Effective mass along ∇y from the ground state's density, in a base-centred orthorhombic lattice with space group Ccce

In the infinite continuum, H = −∇² + (∇²√ρ)/√ρ has ground state √ρ, where

ρ = 1 − 0.4 C₁ − 0.9 C₂
C₁ = cos x sin y sin z
C₂ = sin x cos y sin 2z

The coordinates are the phases of the reciprocal basis vectors, in which ∇² = ∂x² + 1.5∂y² + 0.5∂z². For small k along ∇y the lowest band is φ|k|². Bound φ = m/m*, which is also a mean-field condensate's superfluid fraction at this density.

Bounds are rounded outwards (lower ones down, upper ones up). Percentages come from the printed numbers.

For periodic u, the state √ρ exp(iκ(y + u)) has energy κ²J, where J = ⟨ρ|∇(y + u)|²⟩ is a mean over the cell. The best u is exact to order κ², so φ = min J/1.5. Subdividing the cell proves 0.09 ≤ ρ ≤ 1.91, so φ ≥ 0.09. By Cauchy–Schwarz, any conserved current also gives a lower bound. A uniform one gives φ ≥ 1/⟨1/ρ⟩ ≥ 0.82, and straight streamlines (Leggett) the mean of each line's harmonic mean, φ ≥ 0.85. At fixed y, ρ averages to 1, so no u(y) improves on φ ≤ 1.

Any u has a residual r = ∇·ρ∇(y + u), and correcting it would lower J by exactly ⟨r (−∇·ρ∇)⁻¹ r⟩. Replacing ρ there by its extremes puts the minimum between J − R/0.09 and J − R/1.91, where R = ⟨r (−∇²)⁻¹ r⟩. These twelve waves are needed, with −∇²f = tf:

wave | t | mean square
f₁ = cos x cos y sin z | 3 | 1/8
f₂ = sin x sin y sin 2z | 4.5 | 1/8
f₃ = sin 2x cos z | 4.5 | 1/4
f₄ = sin 2y | 6 | 1/2
f₅ = sin 2y cos 2z | 8 | 1/4
f₆ = sin 2x cos 3z | 8.5 | 1/4
f₇ = cos 2x sin 2y | 10 | 1/4
f₈ = sin 2x cos 2y cos z | 10.5 | 1/8
f₉ = cos 2x sin 2y cos 2z | 12 | 1/8
f₁₀ = sin 2y cos 4z | 14 | 1/4
f₁₁ = sin 2x cos 2y cos 3z | 14.5 | 1/8
f₁₂ = cos 2x sin 2y cos 4z | 18 | 1/8

∇y·∇C₁ = 1.5 f₁ and ∇y·∇C₂ = −1.5 f₂. So u = 0 has r = −0.6 f₁ + 1.35 f₂ and R = 0.6²×(1/8)/3 + 1.35²×(1/8)/4.5 ≈ 0.06563, giving 0.513 ≤ φ ≤ 0.978, which gains nothing from below. Next vary u in f₁ and f₂.

−∇·(C₁∇f₁) = (3/8) f₄ − (1/2) f₅ + (5/8) f₇ − (3/4) f₉
−∇·(C₂∇f₁) = (3/16) f₃ − (7/16) f₆ + (9/16) f₈ − (13/16) f₁₁
−∇·(C₁∇f₂) = (3/8) f₃ − (5/8) f₆ − (3/4) f₈ + f₁₁
−∇·(C₂∇f₂) = (3/8) f₄ − (5/8) f₇ − (7/8) f₁₀ + (9/8) f₁₂

With coefficients c₁ and c₂, J = 1.5 + 0.15 c₁ − 0.3375 c₂ + 0.375 c₁² + 0.5625 c₂². Near its minimum, u = −0.2 f₁ + 0.3 f₂ has J ≈ 1.4344 and
r = 0.01125 f₃ + 0.07125 f₄ + 0.04 f₅ + 0.00375 f₆ − 0.21875 f₇ − 0.19125 f₈ + 0.06 f₉ − 0.23625 f₁₀ + 0.26625 f₁₁ + 0.30375 f₁₂.
Then R ≈ 0.00440 (its largest parts being 27% from f₇, 23% from f₁₀ and 15% from f₁₂), so 0.923 ≤ φ ≤ 0.955. The best u has the symmetry of ∇y·∇ρ, and all such waves up to a cutoff give:

symmetrized waves in u | J/1.5 ≤ | φ ≥ | φ ≤ | width/(1 − φ) | time
3 with t ≤ 4.5 | 0.957 | 0.923 | 0.955 | 67% | 5 ms
7 with t ≤ 8.5 | 0.956 | 0.926 | 0.955 | 61% | 0.8 ms
18 with t ≤ 15 | 0.9536 | 0.9451 | 0.9532 | 17% | 0.8 ms
42 with t ≤ 27 | 0.9527 | 0.9511 | 0.9526 | 3.2% | 1 ms
97 with t ≤ 46.5 | 0.95248 | 0.95219 | 0.95247 | 0.59% | 6 ms
216 with t ≤ 80.5 | 0.952435 | 0.952397 | 0.952433 | 0.076% | 10 ms
477 with t ≤ 135 | 0.9524282 | 0.9524235 | 0.9524280 | 0.0095% | 63 ms

So 1.0499481 ≤ m*/m ≤ 1.0499531. Second order in ρ − 1 gives 1 − 0.06563/1.5, which is provably too high, by about 8.0% of 1 − φ. Along ∇x, φ lies in [0.9684, 0.9685], so that direction is lighter. Along ∇z, φ lies in [0.9468, 0.9469], so that direction is heavier.

Changing the modulation gives:

ρ | second order | certified φ
1 − 0.2 C₁ − 0.45 C₂ | 0.9891 | [0.9888, 0.9889]
1 − 0.9 C₂ | 0.9663 | [0.9634, 0.9635]
1 − 0.4 C₁ | 0.9900 | [0.9898, 0.9899]